Low levels of a linear potential with an exponential centre, bounded by tangent power laws

In the continuum in three dimensions, H = −∇² + V(r) (ħ = 1, mass ½), with V(r) = r + e^(−r). A level (n,ℓ) has n radial nodes and angular momentum ℓ. Bound (0,0), (0,1), (1,0), (0,2), (2,0), (1,2), (0,4), (2,1) and (1,3), with errors relative to each level's kinetic energy.

Bounds are rounded outwards (lower ones down, upper ones up). Errors and gaps come from the printed numbers.

Here V′ = 1 − e^(−r) is positive, and V″ = e^(−r). If V is a convex function of h(r), each tangent c + a h lies below V and bounds every level from below, by min–max. Concavity gives upper bounds. Any contact radius t is valid. The tables round the best t, and give the tangent's a and c, the level in the potential a h, and the bound that results. Errors are measured from the middle of the node count's intervals, in the last table.

For h = −1/r, rV″ + 2V′ = 2 + (r − 2)e^(−r) is positive, so V is convex in h. Then a = t² − t²e^(−t) and c = 2t + (1 − t)e^(−t). The Coulomb levels give E ≥ c − 0.25a²/N², with N = n + ℓ + 1. This is best where t³V′ = t³ − t³e^(−t) equals 2N².
level | N | t | a | c | level of a h | lower | error
(0,0) | 1 | 1.39 | 1.45086 | 2.6829 | −0.5262 | 2.156 | 63%
(0,1) | 2 | 2.1 | 3.870 | 4.065 | −0.936 | 3.12 | 36%
(1,0) | 2 | 2.1 | 3.870 | 4.065 | −0.936 | 3.12 | 85%
(0,2) | 3 | 2.7 | 6.800 | 5.286 | −1.284 | 4.00 | 24%
(2,0) | 3 | 2.7 | 6.800 | 5.286 | −1.284 | 4.00 | 90%
(1,2) | 4 | 3.2 | 9.823 | 6.310 | −1.508 | 4.80 | 48%
(0,4) | 5 | 3.7 | 13.352 | 7.333 | −1.783 | 5.55 | 14%
(2,1) | 4 | 3.2 | 9.823 | 6.310 | −1.508 | 4.80 | 73%
(1,3) | 5 | 3.7 | 13.352 | 7.333 | −1.783 | 5.55 | 40%

For h = r², rV″ − V′ = (1 + r)e^(−r) − 1 is negative, so V is concave in h. Then a = 0.5(1 − e^(−t))/t and c = 0.5t + (1 + 0.5t)e^(−t). The oscillator gives E ≤ c + M√a, with M = 4n + 2ℓ + 3. This is best where t³V′ = t³ − t³e^(−t) equals 0.5M².
level | M | t | a | c | level of a h | upper | error
(0,0) | 3 | 1.76 | 0.23521 | 1.2034 | 1.4550 | 2.659 | 10%
(0,1) | 5 | 2.4 | 0.18943 | 1.3996 | 2.1762 | 3.576 | 7.8%
(1,0) | 7 | 3 | 0.15837 | 1.6245 | 2.7857 | 4.42 | 15%
(0,2) | 7 | 3 | 0.15837 | 1.6245 | 2.7857 | 4.411 | 6.3%
(2,0) | 11 | 4 | 0.1227 | 2.055 | 3.853 | 5.91 | 16%
(1,2) | 11 | 4 | 0.1227 | 2.055 | 3.853 | 5.91 | 12%
(0,4) | 11 | 4 | 0.12271 | 2.0549 | 3.8533 | 5.909 | 4.5%
(2,1) | 13 | 4.4 | 0.1122 | 2.239 | 4.355 | 6.60 | 16%
(1,3) | 13 | 4.4 | 0.1122 | 2.239 | 4.355 | 6.60 | 11%

For h = r, V″ = e^(−r) is positive, so V is convex in h. Then a = 1 − e^(−t) and c = (1 + t)e^(−t). By scaling, E ≥ c + ε a^(2/3), where ε is a node-count bound for −∇² + r.
level | ε | t | a | c | level of a h | lower | error
(0,0) | 2.3381 | 1.67 | 0.81175 | 0.5026 | 2.0346 | 2.537 | 7.4%
(0,1) | 3.3612 | 2.3 | 0.89974 | 0.3309 | 3.1326 | 3.463 | 3.1%
(1,0) | 4.0879 | 2.8 | 0.93919 | 0.2311 | 3.9204 | 4.151 | 5.9%
(0,2) | 4.2481 | 2.9 | 0.94498 | 0.2146 | 4.0908 | 4.305 | 1.5%
(2,0) | 5.5205 | 3.7 | 0.97528 | 0.1162 | 5.4291 | 5.545 | 4.2%
(1,2) | 5.6297 | 3.8 | 0.97763 | 0.1074 | 5.5454 | 5.652 | 2.1%
(0,4) | 5.7944 | 3.9 | 0.979758 | 0.09919 | 5.71594 | 5.8151 | 0.48%
(2,1) | 6.2076 | 4.2 | 0.98500 | 0.0780 | 6.1454 | 6.223 | 2.8%
(1,3) | 6.3321 | 4.2 | 0.98500 | 0.0780 | 6.2686 | 6.346 | 1.3%

A validated node count gives the true levels. They are shown with the gap between the best bounds above, the uncertified kinetic energy and mean radius, and the local power 1 + rV″/V′ there:
level | E between | envelope gap | ⟨T⟩ | ⟨r⟩ | power
(0,0) | 2.5873 and 2.5874 | 18% | 0.685 | 1.66 | 1.39
(0,1) | 3.4950 and 3.4951 | 11% | 1.04 | 2.32 | 1.25
(1,0) | 4.2273 and 4.2274 | 21% | 1.30 | 2.79 | 1.18
(0,2) | 4.3258 and 4.3259 | 7.8% | 1.36 | 2.89 | 1.17
(2,0) | 5.6201 and 5.6202 | 20% | 1.80 | 3.72 | 1.09
(1,2) | 5.6901 and 5.6902 | 14% | 1.84 | 3.79 | 1.09
(0,4) | 5.82414 and 5.82415 | 4.9% | 1.90 | 3.89 | 1.08
(2,1) | 6.2794 and 6.2795 | 19% | 2.03 | 4.18 | 1.06
(1,3) | 6.3725 and 6.3726 | 12% | 2.08 | 4.25 | 1.06

Of the eight steps between these levels in order of energy, the envelopes prove (0,0) < (0,1), (0,1) < (1,0), (0,2) < (2,0) and (0,4) < (2,1). Convexity in −1/r itself (Baumgartner–Grosse–Martin) puts (1,0) above (0,1), (2,1) above (1,2) and (1,3) above (0,4), in fact by 0.73, 0.59 and 0.55. Concavity in r² puts (1,0) below (0,2), (2,0) below (1,2), (1,2) below (0,4) and (2,1) below (1,3), in fact by 0.099, 0.070, 0.13 and 0.093.